First stop band for sound in a laminate of four layers

Longitudinal waves cross an infinite laminate of period 1, obeying −(p u′)′ = λ w u with λ = (2πν)². Its layers have thicknesses d = 0.1, 0.1, 0.6 and 0.2, moduli p = 20, 20, 10 and 20, and densities w = 12, 3, 8 and 3. Bound the frequencies ν₁ and ν₂ at the edges of the first gap.

Bounds are rounded outwards (lower ones down, upper ones up). Percentages come from the printed numbers, and those after “at least” are rounded down.

The edges are the two lowest antiperiodic eigenvalues λⱼ = 1/xⱼ, and by Hadamard's theorem the period's transfer matrix has (2 + tr T)/4 = Π(1 − λxⱼ). A layer with r = d/p, m = wd and φ² = λrm multiplies (u, pu′) by [[cos φ, r sin φ/φ], [−λm sin φ/φ, cos φ]]. The running product T is a power series with exact rational coefficients, shown here cut short and rounded:

through layer | r | m | T₁₁ | T₁₂ | T₂₁ | T₂₂
1 | 0.005 | 1.2 | 1 − 0.003λ + 0.0000015λ² | 0.005 − 0.000005λ | −1.2λ + 0.0012λ² | 1 − 0.003λ + 0.0000015λ²
2 | 0.005 | 0.3 | 1 − 0.00975λ + 1.1344×10⁻⁵λ² | 0.01 − 0.000025λ | −1.5λ + 0.003075λ² | 1 − 0.00525λ + 5.7188×10⁻⁶λ²
3 | 0.06 | 4.8 | 1 − 0.24375λ + 0.0093758λ² | 0.07 − 0.00466λ | −6.3λ + 0.496275λ² | 1 − 0.19725λ + 0.0066417λ²
4 | 0.01 | 0.6 | 1 − 0.30975λ + 0.015134λ² | 0.08 − 0.0068525λ | −6.9λ + 0.662025λ² | 1 − 0.24225λ + 0.010073λ²

The full, unrounded product has
(2 + tr T)/4 ≈ 1 − 0.138 λ + 0.006301828 λ² − 0.0001142284 λ³ + 1.102492×10⁻⁶ λ⁴ − 6.592408×10⁻⁹ λ⁵ + …

The xⱼ are the Green's operator's eigenvalues, all positive, and Newton's identities give its traces sₙ = Σ xⱼⁿ:
s₁ = Σr Σm/4 = 0.08×6.9/4 = 0.138
s₂ ≈ 0.138 s₁ − 0.006301828 × 2 ≈ 0.006440344
s₃ ≈ 0.138 s₂ − 0.006301828 s₁ + 0.0001142284 × 3 ≈ 0.0003618004
s₄ ≈ 0.138 s₃ − 0.006301828 s₂ + 0.0001142284 s₁ − 1.102492×10⁻⁶ × 4 ≈ 2.069607×10⁻⁵
s₅ ≈ 0.138 s₄ − 0.006301828 s₃ + 0.0001142284 s₂ − 1.102492×10⁻⁶ s₁ + 6.592408×10⁻⁹ × 5 ≈ 1.192542×10⁻⁶

Since x₁ ≤ s₁, ν₁ ≥ 0.428 (Lyapunov, Krein). The ratio sₙ/sₙ₋₁ bounds x₁ from below, being a weighted mean of the xⱼ. Likewise the roots of (s₃ − xs₂)(s₅ − xs₄) = (s₄ − xs₃)² are Ritz values, and bound x₁ and x₂ from below. From these s₂ to s₅, x² − 0.0805488x + 0.00131150 ≈ 0, so x₁ ≥ 0.057896 and x₂ ≥ 0.0226. Each leaves less of s₅ for the other: x₁⁵ + x₂⁵ ≤ s₅, with x₂ ≤ x₁, gives x₁ ≤ 0.065293 and x₂ ≤ 0.0559. The exact traces confirm all four. Without rounding, in terms of ν = 1/(2π√x), and ending at other traces, against a true gap of about 0.05569 (uncertified, from the roots of 2 + tr T):

last trace | ν₁ | ν₂ | share of the gap proved
1 | ≥ 0.428 | ≥ 0.605 | none
2 | [0.561, 0.737] | ≥ 0.668 | none
3 | [0.596, 0.672] | ≥ 0.669 | none
4 | [0.612, 0.665] | [0.671, 2.266] | 10.8%
5 | [0.622, 0.662] | [0.673, 1.058] | 19.8%
6 | [0.636, 0.654] | [0.682, 0.747] | 50.3%
7 | [0.6441, 0.6471] | [0.6964, 0.7062] | 88.5%
8 | [0.64539, 0.64571] | [0.7005, 0.7019] | 98.4%
9 | [0.645523, 0.645558] | [0.70114, 0.70132] | 99.8%

Nine traces take 15 ms and forbid 0.645558 < ν < 0.70114, a band 8.3% as wide as its central frequency. By their upper bounds, the two edges supply at least 44% and 37% of s₁, and 62% and 37% of s₃. The travel time is Σ√(rm) ≈ 0.07746 + 0.03873 + 0.5367 + 0.07746, so Bragg's condition gives ν ≈ 0.685, inside the gap.